A lower bound from overlapping impurity models for a C₁₄H₁₄ dianion with one hexagon in the Hubbard model

The neutral parent is C₁₄H₁₄, with the SMILES [CH2]C(=C)C=CC=Cc1cccc([CH2])c1. Its 14 carbons, numbered in that order, have one π orbital each, and the 14 bonds are 1–2–3, 4–5–…–13, 2–4, 8–14 and 12–14. The Hamiltonian is H = −t Σ hᵢⱼ + U Σ nᵢ↑nᵢ↓, where hᵢⱼ = Σσ (c†ᵢσ cⱼσ + h.c.) hops along a bond. Here t = 1 and U = 2, so energies are in units of t.

We bound E₀, the lowest energy of this finite lattice model with 16 π electrons, by writing H as small impurity models plus free electrons.

Bounds are rounded outwards (lower ones down, upper ones up). Gaps and their percentages come from the printed numbers.

The Hückel levels are ±2.215, ±1.929, ±1.591, ±1.233, ±1.069, ±0.417 and 0 (twice), so 16 free electrons close a shell below a gap of 0.417. The best determinant found, with Sᶻ = 1, gives −7.738 and a matrix-product state of bond dimension 320 gives E₀ ≤ −8.499. The difference, 0.761, serves as the correlation energy.

Let P be the spin-summed density matrix of free electrons at a temperature τ. For τ = 0.5, the best of seven tried for single atoms, the chemical potential is 0.36 and the occupations, each rounded from its full value, are 1.99, 1.98, 1.96, 1.92, 1.89, 1.65, 1.35 (×2), 0.94, 0.39, 0.30, 0.16, 0.08 and 0.05. In P, atom i is tied to just one other orbital, its bath fᵢ ∝ Σ Pᵢⱼcⱼ over j ≠ i. Since 2n↑n↓ = (n − 1)² + (n − 1), we take from H, for each atom, the two-orbital piece (nᵢ − 1)² − vΣσ(c†ᵢσfᵢσ + h.c.) + a(nᵢ − 1) + b(Σσ f†ᵢσfᵢσ − 1), with fᵢ normalized. What remains has no interaction, and the lowest energies of all the parts add up to a lower bound, although the fᵢ overlap. A piece's lowest energy is taken over all electron numbers. Below, fᵢ is row i of 100P, rounded and without its smallest entries, for the first of the equivalent atoms; v, a and b are tuned; and the slack is the piece's mean in the symmetry-averaged trial state less its bound.

atoms | fᵢ ∝ | v | a | b | energy ≥ | slack
1, 3 | 55c₂ − 11c₃ − 8c₅ − 7c₄ + 3c₆ | 0.17 | −0.85 | −0.08 | −0.1732 | 0.066
2 | 55c₁ + 55c₃ + 46c₄ − 7c₆ − 4c₅ | 0.88 | −0.83 | −0.48 | −1.3488 | 0.043
4 | 56c₅ + 46c₂ − 9c₇ − 8c₆ − 7c₁ − 7c₃ | 0.38 | −0.7 | −0.25 | −0.4441 | 0.168
5 | 56c₄ + 54c₆ − 8c₁ − 8c₃ − 7c₇ − 7c₈ − 4c₂ | 0.51 | −0.69 | −0.38 | −0.6526 | 0.075
6 | 56c₇ + 54c₅ − 8c₄ − 7c₂ − 7c₉ − 7c₁₄ − 5c₈ + 3c₁ + 3c₃ | 0.44 | −0.65 | −0.31 | −0.5318 | 0.114
7 | 56c₆ + 48c₈ − 9c₄ − 7c₅ − 6c₉ − 6c₁₀ − 6c₁₄ − 5c₁₂ + 4c₁₁ | 0.45 | −0.72 | −0.31 | −0.5585 | 0.139
8 | 51c₁₄ + 49c₉ + 48c₇ − 13c₁₁ − 7c₅ − 6c₁₃ − 5c₆ − 4c₁₀ | 0.63 | −0.71 | −0.51 | −0.8624 | 0.064
9 | 56c₁₀ + 49c₈ − 13c₁₂ − 7c₆ − 7c₁₁ − 6c₇ + 5c₁₃ − 4c₁₄ | 0.42 | −0.66 | −0.29 | −0.5007 | 0.069
10 | 57c₁₁ + 56c₉ − 14c₁₄ − 7c₁₃ − 6c₇ − 4c₈ − 3c₁₂ | 0.66 | −0.58 | −0.31 | −0.9239 | 0.045
11 | 57c₁₀ + 48c₁₂ − 13c₈ − 8c₁₃ − 7c₉ + 4c₇ − 3c₁₄ | 0.42 | −0.67 | −0.29 | −0.5021 | 0.084
12 | 55c₁₃ + 49c₁₄ + 48c₁₁ − 13c₉ − 5c₇ − 3c₁₀ | 0.96 | −0.6 | −0.4 | −1.4901 | 0.054
13 | 55c₁₂ − 9c₁₄ − 8c₁₁ − 7c₁₀ − 6c₈ + 5c₉ | 0.3 | −0.8 | −0.18 | −0.3452 | 0.060
14 | 51c₈ + 49c₁₂ − 14c₁₀ − 9c₁₃ − 7c₆ − 6c₇ − 4c₉ − 3c₁₁ | 0.38 | −0.71 | −0.25 | −0.4462 | 0.114

The 14 pieces add up to at least −8.9528. H's one-body matrix less theirs has eigenvalues e = 0.009, 0.340, 0.689, 0.884, 0.901, 0.918, 0.921, 0.922, 0.924, 1.005, 1.182, 1.489, 1.858 and 2.097, and the remainder is Σ e(n − 1) over those orbitals, plus (U/2)(16 − 14) = 2. With 16 electrons Σ e(n − 1) is at least −2.972, so E₀ ≥ 2 − 2.972 − 8.9528 = −9.9248. The 14 pieces' slacks add up to 1.161, which is 81% of the 1.4258 between this and the upper bound. The pieces take so much hopping that the gap at the Fermi level shrinks from 0.417 to almost nothing in the remainder.

With P unrounded, τ sets how far the baths reach. A piece can also be a bond with its baths (orthogonalized to it and each other), any one-body terms and tuned shares of U. Each bound is found and verified in about 0.3 s for atoms and 1.5 s for bonds, and gaps are shares of the correlation energy.

τ | neighbours' share of Σ Pᵢⱼ², i ≠ j | E₀ ≥ from 14 atoms | gap | E₀ ≥ from 14 bonds | gap
0.1 | 84% | −10.105 | 211% | −9.106 | 80%
0.2 | 89% | −9.954 | 191% | −9.136 | 84%
0.3 | 91% | −9.930 | 188% | −9.121 | 82%
0.5 | 95% | −9.927 | 188% | −9.064 | 74%
0.7 | 98% | −9.969 | 193% | −9.034 | 70%
1 | 99% | −10.041 | 203% | −9.060 | 74%
2 | 99.8% | −10.134 | 215% | −9.140 | 84%

Without baths, the bounds and gaps are −12.912 (580%) for atoms, −11.402 (381%) for bonds, −10.111 (212%) for triples and −9.219 (95%) for connected sets of four. At best, −9.034 ≤ E₀ ≤ −8.499. At other U, the best of those temperatures give:

U | best determinant | E₀ ≤ | τ | E₀ ≥ from atoms | gap | τ | E₀ ≥ from bonds | gap
0.5 | −14.556 | −14.615 | 0.1 | −14.781 | 281% | 0.1 | −14.668 | 90%
1 | −12.212 | −12.450 | 0.1 | −12.987 | 226% | 0.1 | −12.614 | 69%
4 | −0.103 | −1.946 | 1 | −4.364 | 131% | 1 | −2.990 | 57%
8 | 10.503 | 8.490 | 2 | 4.968 | 175% | 1 | 6.932 | 77%